Two coupled potential curves

(a) A particle on the line with two internal states has H = −d²/dx² + [[V₁, C], [C, V₂]] (ħ²/2m = 1), with V₁ = 4x² + 4x, V₂ = 9x² − 6x and C = 5. Enclose its lowest energy E₀.
(b) As in (a), with V₂ = 9x² − 6x + 4.

Bounds are rounded outwards (lower ones down, upper ones up). Gaps and percentages come from the rounded numbers as printed.

(a) Each channel obeys −d²/dx² ≥ W′ − W² with a W of its own. So with Uᵢ = Vᵢ + Wᵢ′ − Wᵢ², H ≥ E if U₁ > E and (U₁ − E)(U₂ − E) ≥ C² everywhere.

The uncoupled oscillators' W₁ = 2x + 1 and W₂ = 3x − 1 give the constants 1 and 2, so E₀ ≥ 3/2 − √((1/2)² + 25) = 3/2 − √101/2 > −3.525.

Take W₁ = 7x/4 + 1/4 and W₂ = 11x/4 − 3/8, and E = −47/16. Then
  U₁ − E = 15x²/16 + 25x/8 + 37/8 = (15/16)(x + 5/3)² + 97/48
  U₂ − E = 23x²/16 − 63x/16 + 355/64
  (U₁ − E)(U₂ − E) − C² = 345x⁴/256 + 205x³/256 − 467x²/1024 − 449x/512 + 335/512 = (x − 1/2)²[(345/256)(x + 55/69)² + 8749/17664] + (1/256)(x − 8)² + 17/256
so E₀ ≥ −47/16 > −2.938.

Upper bound. Put exp(−a(x − bᵢ)²/2) in channel i, with overlap exp(−a(b₁ − b₂)²/4). For a = 13/6, b₁ = −1/6 and b₂ = 1/6, the channels' energies are 13/12 + 12/13 − 5/9 = 679/468 and 13/12 + 27/13 − 3/4 = 94/39, and their coupling is 5e^(−13/216). So E₀ ≤ 139/72 − √((449/936)² + 25e^(−13/108)) < −2.801.

So −2.938 ≤ E₀ ≤ −2.801, a gap of 6.2% of the height above the lower adiabatic curve's minimum (2.22). Numerically (uncertified) E₀ ≈ −2.8428. On the same scale the lower bounds −3.525 and −2.938 miss it by 31% and 4.3%, and the upper by 1.9%.

(b) The uncoupled oscillators' W₁ = 2x + 1 and W₂ = 3x − 1 give the constants 1 and 6, so E₀ ≥ 7/2 − √((5/2)² + 25) = 7/2 − 5√5/2 > −2.091.

Take W₁ = W₂ = 7x/4 + 1/4, and E = −9/5. Then
  U₁ − E = 15x²/16 + 25x/8 + 279/80 = (15/16)(x + 5/3)² + 53/60
  U₂ − E = 95x²/16 − 55x/8 + 599/80
  (U₁ − E)(U₂ − E) − C² = 1425x⁴/256 + 775x³/64 + 799x²/128 − 37x/64 + 7121/6400 = (x + 6/5)²[(50/29)(x − 29/80)² + 28525x²/7424] + (x + 217/640)² + 275023/409600
so E₀ ≥ −9/5 = −1.8.

Take W₁ = 11x/6 + 1/2 and W₂ = 5x/2 − 1/12, and E = −25/16. Then
  U₁ − E = 23x²/36 + 13x/6 + 151/48 = (23/36)(x + 39/23)² + 1445/1104
  U₂ − E = 11x²/4 − 67x/12 + 145/18
  (U₁ − E)(U₂ − E) − C² = 253x⁴/144 + 1033x³/432 + 8815x²/5184 − 191x/1728 + 295/864 = (253/144)x²(x + 1033/1518)² + 42319x²/48576 + (1/64)(x − 191/54)² + 27239/186624
so E₀ ≥ −25/16 > −1.563.

For a = 2, b₁ = −1/3 and b₂ = 0, the channels' energies are 1 + 1 − 8/9 = 10/9 and 1 + 9/4 + 4 = 29/4, and their coupling is 5e^(−1/18). So E₀ ≤ 301/72 − √((221/72)² + 25e^(−1/9)) < −1.457.

So −1.563 ≤ E₀ ≤ −1.457, a gap of 5.4% of the height above the lower adiabatic curve's minimum (1.96). Numerically (uncertified) E₀ ≈ −1.4828. On the same scale the lower bounds −2.091, −1.800 and −1.563 miss it by 31%, 16% and 4.1%, and the upper by 1.3%.